Closed-walk bounds for the Γ-matrix Kitaev model on a five-coordinated tetragonal net, K = (3, 2)

Spins 3/2, each with five anticommuting Hermitian matrices Γ that square to 1, sit on an infinite five-coordinated tetragonal net. Its 3D cell has four sites (A1 to A4), and A2(0,1,0) is A2 shifted by (0,1,0) cells. Each cell's ten bonds form two symmetry classes:
class 1, K₁ = 3: A1–A2, A1–A2(0,1,0), A1–A3, A1–A3(−1,0,0), A2–A4, A2–A4(−1,0,0), A3–A4(0,0,−2), A3–A4(0,1,−2) (making separate nets)
class 2, K₂ = 2: A1–A4(0,1,−1), A2–A3(−1,0,1) (making dimers)
A site uses a different Γ for each of its bonds in H = Σ K ΓᵢΓⱼ. Bound the ground-state energy per site, e, without assuming a flux sector.

Bounds are rounded outwards (lower ones down, upper ones up), and any percentage after “over” down. Gaps come from the printed bounds.

Kitaev's mapping turns H into free Majorana fermions with conserved bond signs uᵢⱼ = −uⱼᵢ = ±1. For the best signs, e = −⟨|ε|⟩/2, averaged over the eigenvalues ε of Mᵢⱼ = iKuᵢⱼ. Row sums show |ε| ≤ 14. The moments μₙ = ⟨εⁿ⟩ count closed walks, and odd loops cancel against their reverses. Let w₁, w₂, w₃, w₄, w₅ be the mean product of iu around these loops, from −1 (π flux) to 1:
w₁: A1–A2–A4–A2(1,0,0)–A1(1,0,0)–A3, eight hexagons a cell
w₂: A1–A3–A1(1,0,0)–A2(1,0,0)–A3(0,0,1)–A4(0,1,−1), eight hexagons a cell
w₃: A1–A2–A4–A2(1,0,0)–A3(0,0,1)–A4(0,1,−1), eight hexagons a cell
w₄: A1–A3–A2(1,0,−1)–A4(0,0,−1)–A2(0,0,−1)–A3(−1,0,0), four hexagons a cell
w₅: A1–A2(0,1,0)–A4(0,1,0)–A1(0,0,1)–A3(0,0,1)–A4(0,1,−1), two hexagons a cell
With ΣK² = 40 at A1,
  μ₂ = 40
  μ₄ = 2860
  μ₆ = 244360 + 17496w₁ + 7776w₂ + 7776w₃ + 3888w₄ + 1944w₅
  μ₈ = 22845100 + 4339008w₁ + 2032128w₂ + 2032128w₃ + 1016064w₄ + 508032w₅ + 1351728v
where −1 ≤ v ≤ 1 averages the 102 further loops a cell that 8 steps can trace.

Cauchy–Schwarz gives e ≥ −√μ₂/2 ≥ −3.1623. An even polynomial that touches t = |ε| from above at 5 and 11 uses more:
  940775 + 60531t² − 347t⁴ + t⁶ − 450560t = (t − 5)²(t − 11)²(311 + 32t + t²) ≥ 0.
Averaging gives 450560⟨|ε|⟩ ≤ 2613955 + 17496w₁ + 7776w₂ + 7776w₃ + 3888w₄ + 1944w₅, which is at most 2652835, at w₁ = 1, w₂ = 1, w₃ = 1, w₄ = 1 and w₅ = 1. So e ≥ −530567/180224 > −2.9440.

For a trial sector, take u = 1 along each bond as listed, but −1 on A3–A4(0,0,−2) and A3–A4(0,1,−2), repeated in every cell. Then w₁ = 1, w₂ = 1, w₃ = 1, w₄ = 1 and w₅ = 1, and this sector has μ₄ = 2860 and μ₆ = 283240. Hölder's inequality gives e ≤ −√(μ₂³/μ₄)/2 ≤ −2.3652, and polynomials under |ε| of degree 8 and 32 give −2.6742 and −2.8535. An uncertified band sum is −2.8621.

Any even polynomial above |ε| on [0, 14] bounds e from below once every loop is given its worst flux. A linear program picks one of each degree, and Sturm's theorem checks it. The last two columns describe the uncertified optimum, and like the gap they use the loop relations.
degree | loop types | e ≥ | with loop relations | relative gap to −2.8535 | touches at t | w₁, w₂, w₃, w₄
2 | 0 | −3.1623 | −3.1623 | 11% | 6.3 | –
4 | 0 | −3.0306 | −3.0306 | 6.2% | 5.7, 14.0 | –
6 | 5 | −2.9418 | −2.9418 | 3.1% | 4.7, 10.6 | 1, 1, 1, 1
8 | 20 | −2.9379 | −2.9151 | 2.2% | 4.3, 9.4, 14.0 | 1, 1, 1, 1
10 | 197 | −2.9379 | −2.8953 | 1.5% | 3.8, 8.1, 12.4 | 1, 1, 1, 1
The 5158 loop relations at degree 10 are among the linear inequalities that follow when two loops' signs fix that of a third.

The best lower bound is the table's entry for degree 10 with loop relations, from a separate polynomial that isn't printed. So −2.8953 ≤ e ≤ −2.8535. At degree 10 with the loop relations, w₁ ≤ −0.08 would force e ≥ −2.8532, so over 46% of those hexagons have zero flux; and w₂ ≤ −0.51 would force e ≥ −2.8534, so over 24% of those hexagons have zero flux; and w₃ ≤ −0.52 would force e ≥ −2.8533, so over 24% of those hexagons have zero flux. The 0.0418 between the bounds is too wide for this energy argument to fix the sign of w₁, w₂ or w₃. Only w₁, w₂ and w₃ were tested in this way.